A sum of squares for the extended Hubbard model on a single bond

The operator cᵢσ removes an electron of spin σ, with nᵢσ = c†ᵢσcᵢσ and nᵢ = nᵢ↑ + nᵢ↓. Summing over both spins, over all sites and over the bond 1–2, H = −Σ t(c†ᵢσcⱼσ + h.c.) + Σ U nᵢ↑nᵢ↓ + Σ V nᵢnⱼ. There are N particles. Enclose the lowest eigenvalue E₀ for
  (a) t = 1; U = 4; V = 1; N = 2
  (b) t = 3; U = −2; V = 1; N = 1

(a) The aim is to write the energy as a constant plus squares A†A, whose means cannot be negative. H is unchanged by complex conjugation, ↑ ↔ ↓ and the site permutation (1 2). Average the ground state over the group that these generate, and write ≃ between operators that then have equal means. Then H ≃ −4c†₁↑c₂↑ + 8n₁↑n₁↓ + 2n₁↑n₂↑ + 2n₁↑n₂↓. Take
  A₁ = c†₁↑ − n₁↓c†₁↑ − n₂↓c†₁↑
    A₁†A₁ = 1 − n₁↑ − n₁↓ − n₂↓ + n₁↑n₁↓ + n₁↑n₂↓ + 2n₁↓n₂↓ − 2n₁↑n₁↓n₂↓ ≃ 1 − 3n₁↑ + n₁↑n₁↓ + 2n₁↑n₂↑ + n₁↑n₂↓ − 2n₁↑n₁↓n₂↑
  A₂ = n₂↓ − 2c†₁↑c₂↑ + 4n₁↑n₁↓ − n₂↑n₂↓
    A₂†A₂ = 4n₂↑ + n₂↓ + 16n₁↑n₁↓ − 4n₁↑n₂↑ − n₂↑n₂↓ + 8n₁↑n₁↓n₂↓ − 8n₁↑n₁↓n₂↑n₂↓ − (8n₁↓c†₁↑c₂↑ + 2n₂↓c†₁↑c₂↑ + h.c.) ≃ 5n₁↑ + 15n₁↑n₁↓ − 4n₁↑n₂↑ − 20n₁↑c†₁↓c₂↓ + 8n₁↑n₁↓n₂↑ − 8n₁↑n₁↓n₂↑n₂↓
  A₃ = c†₁↑c†₂↓ + 2c†₂↑c†₂↓ (a Q condition, as squares of pairs c†c† are called)
    A₃†A₃ = 5 − n₁↑ − 4n₂↑ − 5n₂↓ + n₁↑n₂↓ + 4n₂↑n₂↓ − (2c†₁↑c₂↑ − 2n₂↓c†₁↑c₂↑ + h.c.) ≃ 5 − 10n₁↑ − 4c†₁↑c₂↑ + 4n₁↑n₁↓ + n₁↑n₂↓ + 4n₁↑c†₁↓c₂↓
  (Σn − 2) ≃ −2 + 4n₁↑, whose mean is 0
Let W = 5A₁†A₁ + A₂†A₂ + 5A₃†A₃ + 15(Σn − 2), and compare it with the energy term by term:
operator | coefficient in W | in 5H
c†₁↑c₂↑ | 5·(−4) = −20 | −20
n₁↑n₁↓ | 5 + 15 + 5·4 = 40 | 40
n₁↑n₂↑ | 5·2 − 4 = 6 | 10
n₁↑n₂↓ | 5 + 5 = 10 | 10
n₁↑ | 5·(−3) + 5 + 5·(−10) + 15·4 = 0 | 0
n₁↑n₁↓n₂↑ | 5·(−2) + 8 = −2 | 0
n₁↑c†₁↓c₂↓ | −20 + 5·4 = 0 | 0
n₁↑n₁↓n₂↑n₂↓ | −8 | 0
1 | 5 + 5·5 + 15·(−2) = 0 | 0
So 5H ≃ W + 4n₁↑n₂↑ + 2n₁↑n₁↓n₂↑ + 8n₁↑n₁↓n₂↑n₂↓. As ⟨W⟩ ≥ 0 and products of n's have means in [0, 1] and the other terms in [−½, ½], E₀ ≥ 0.

For an upper bound, take the state (unnormalized; a ket lists its sites' occupations 0, ↑, ↓ or 2, and its own creation operators stand in the order of those sites, ↑ before ↓):
  |20⟩ + 2|↑↓⟩ − 2|↓↑⟩ + |02⟩ on sites 1 and 2, with ⟨c†₁↑c₂↑⟩ = ⟨c†₁↓c₂↓⟩ = ⟨n₁↑n₂↓⟩ = ⟨n₁↓n₂↑⟩ = 2/5, ⟨n₁↑n₁↓⟩ = ⟨n₂↑n₂↓⟩ = 1/10, ⟨n₁↑n₂↑⟩ = ⟨n₁↓n₂↓⟩ = 0
This gives −4·(2/5) = −8/5 from the hopping and 8·(1/10) + 2·(2/5) = 8/5 from the interaction. So ⟨H⟩ = 0. The bounds meet, so E₀ = 0.

(b) Average as before. Then H ≃ −12c†₁↑c₂↑ − 4n₁↑n₁↓ + 2n₁↑n₂↑ + 2n₁↑n₂↓. Take
  A₁ = 8c₁↑ − 11c₂↑ + n₁↓c₂↑ + 5n₂↓c₂↑
    A₁†A₁ = 64n₁↑ + 121n₂↑ − 21n₁↓n₂↑ − 85n₂↑n₂↓ + 10n₁↓n₂↑n₂↓ − (88c†₁↑c₂↑ − 8n₁↓c†₁↑c₂↑ − 40n₂↓c†₁↑c₂↑ + h.c.) ≃ 185n₁↑ − 176c†₁↑c₂↑ − 85n₁↑n₁↓ − 21n₁↑n₂↓ + 96n₁↑c†₁↓c₂↓ + 10n₁↑n₁↓n₂↑
  A₂ = 4n₁↑c†₂↑ + 2n₁↓c†₁↑ + 3n₂↑c†₁↑
    A₂†A₂ = 16n₁↑ + 4n₁↓ + 9n₂↑ − 4n₁↑n₁↓ − 25n₁↑n₂↑ + 12n₁↓n₂↑ − 12n₁↑n₁↓n₂↑ − (12c†₁↑c₂↑ + 8n₁↓c†₁↑c₂↑ + h.c.) ≃ 29n₁↑ − 24c†₁↑c₂↑ − 4n₁↑n₁↓ − 25n₁↑n₂↑ + 12n₁↑n₂↓ − 16n₁↑c†₁↓c₂↓ − 12n₁↑n₁↓n₂↑
  (Σn − 1) ≃ −1 + 4n₁↑, whose mean is 0
Let W = 3A₁†A₁ + 18A₂†A₂ − 269(Σn − 1):
operator | in W | in 80H
c†₁↑c₂↑ | 3·(−176) + 18·(−24) = −960 | −960
n₁↑n₁↓ | 3·(−85) + 18·(−4) = −327 | −320
n₁↑n₂↑ | 18·(−25) = −450 | 160
n₁↑n₂↓ | 3·(−21) + 18·12 = 153 | 160
n₁↑ | 3·185 + 18·29 − 269·4 = 1 | 0
n₁↑c†₁↓c₂↓ | 3·96 + 18·(−16) = 0 | 0
n₁↑n₁↓n₂↑ | 3·10 + 18·(−12) = −186 | 0
1 | −269·(−1) = 269 | 0
So 80H ≃ W − 269 − n₁↑ + 7n₁↑n₁↓ + 610n₁↑n₂↑ + 7n₁↑n₂↓ + 186n₁↑n₁↓n₂↑. Thus E₀ ≥ (−269 − 1)/80 = −27/8 = −3.375.

For an upper bound, take the state:
  |↑0⟩ + |0↑⟩ on sites 1 and 2, with ⟨c†₁↑c₂↑⟩ = 1/2, ⟨c†₁↓c₂↓⟩ = ⟨n₁↑n₁↓⟩ = ⟨n₂↑n₂↓⟩ = ⟨n₁↑n₂↑⟩ = ⟨n₁↑n₂↓⟩ = ⟨n₁↓n₂↑⟩ = ⟨n₁↓n₂↓⟩ = 0
This gives −6·(1/2) = −3 from the hopping and 0 from the interaction. So ⟨H⟩ = −3.

Hence −3.375 ≤ E₀ ≤ −3, a gap of 13% of the energy that the trial state gains by hopping (3). Numerically (uncertified) E₀ ≈ −3.0000, so the lower bound has all of the slack. Of the unrounded lower bound's slack in the ground state, in shares rounded to add up, the squares in turn hold 23%, 75%, and the leftover terms 2%.